A correlation in the repulsive lattice gas on the stacked square–octagon lattice

The infinite stacked square–octagon lattice has sites A, B, C and D in each cell (x,y,z). The bonds are A–A(0,0,1), A–B, A–C, A–D(0,−1,0), B–B(0,0,1), B–C(−1,0,0), B–D, C–C(0,0,1), C–D, D–D(0,0,1) and their translates, where a bare letter means cell 0. Each site holds n = 0 or 1 particles. The Boltzmann weight has a factor (1/2)^(nᵢnⱼ) for each bond. Bound ⟨nᵢnⱼ⟩ on sites A and B(0,0,−1), averaged over the lattice's symmetries, in any periodic Gibbs state.

Bounds are rounded outwards (lower ones down, upper ones up), and the gaps between them come from the printed numbers.

Averaging over lattice symmetries keeps a state Gibbs. In a Gibbs state any finite set of free sites has Boltzmann probabilities given its boundary (the Dobrushin–Lanford–Ruelle equations), but the boundary's distribution is unknown. So any quantity's average lies between its least and greatest conditional mean, and terms that average to zero by symmetry may be added to it first. The tables give these conditional means, with one boundary state for each distinct row of means, and in each ⟨X⟩ is the wanted average.

Let site 0 = A be free, with the boundary 1 = A(0,0,1), 2 = A(0,0,−1), 3 = B, 4 = C, 5 = D(0,−1,0). Take X = (n₁n₃ + n₁n₄ + n₂n₃ + n₂n₄)/4, Y = n₀ and V = (n₁ + n₂)/2. By symmetry ⟨Y⟩ = ⟨V⟩.
boundary | odds 0:1 | X | Y | V | X + (7/10)(Y − V)
00000 | 1:1 | 0 | 1/2 | 0 | 7/20
00001 | 2:1 | 0 | 1/3 | 0 | 0.233
00011 | 4:1 | 0 | 1/5 | 0 | 0.140
00111 | 8:1 | 0 | 1/9 | 0 | 0.078
01000 | 2:1 | 0 | 1/3 | 1/2 | −0.117
01001 | 4:1 | 0 | 1/5 | 1/2 | −0.210
01010 | 4:1 | 1/4 | 1/5 | 1/2 | 0.040
01011 | 8:1 | 1/4 | 1/9 | 1/2 | −0.022
01110 | 8:1 | 1/2 | 1/9 | 1/2 | 0.228
01111 | 16:1 | 1/2 | 1/17 | 1/2 | 0.191
11000 | 4:1 | 0 | 1/5 | 1 | −0.560
11001 | 8:1 | 0 | 1/9 | 1 | −0.622
11010 | 8:1 | 1/2 | 1/9 | 1 | −0.122
11011 | 16:1 | 1/2 | 1/17 | 1 | −0.159
11110 | 16:1 | 1 | 1/17 | 1 | 0.341
11111 | 32:1 | 1 | 1/33 | 1 | 0.321
X is least at 00000, 00001 and six other rows, so ⟨X⟩ ≥ 0. X + (7/10)(Y − V) is greatest at 00000, so ⟨X⟩ ≤ 7/20.

Using every such identity gives a linear program for the boundary states' probabilities. Each row below adds one set of free sites, which replaces any that it contains. Gaps are relative to |⟨nᵢnⱼ⟩|, which is 0.0965 at the last row's midpoint.
region added | unknowns | ⟨nᵢnⱼ⟩ ≥ | ⟨nᵢnⱼ⟩ ≤ | gap | time
each single site | 18 | 0.000 | 0.341 | 353% | 0.01 s
D(0,−1,0), A | 58 | 0.000 | 0.323 | 335% | 0.01 s
A, A(0,0,1) | 146 | 0.057 | 0.134 | 80% | 0.04 s
A, B | 234 | 0.060 | 0.129 | 72% | 0.08 s
A, B, A(0,0,1) | 1,082 | 0.082 | 0.109 | 28% | 2 s
A, B, C | 1,418 | 0.082 | 0.109 | 28% | 5 s
A, B, C, A(0,0,1) | 1,210 | 0.083 | 0.109 | 27% | 2 s
A, A(0,0,1), B(0,0,1), C(0,0,1), A(0,0,2) | 1,306 | 0.084 | 0.109 | 26% | 2 s

In row 4, the range is [0.000, 0.247] from one region and its own symmetries alone, [0.017, 0.160] with identities between single sites and [0.058, 0.133] with those between pairs. With the weight (1/2)^(nᵢnⱼ) changed to w^(nᵢnⱼ), row 4 gives [0.020, 0.126] at w = 1/5, [0.035, 0.125] at w = 1/3, [0.098, 0.144] at w = 2/3 and [0.142, 0.171] at w = 4/5.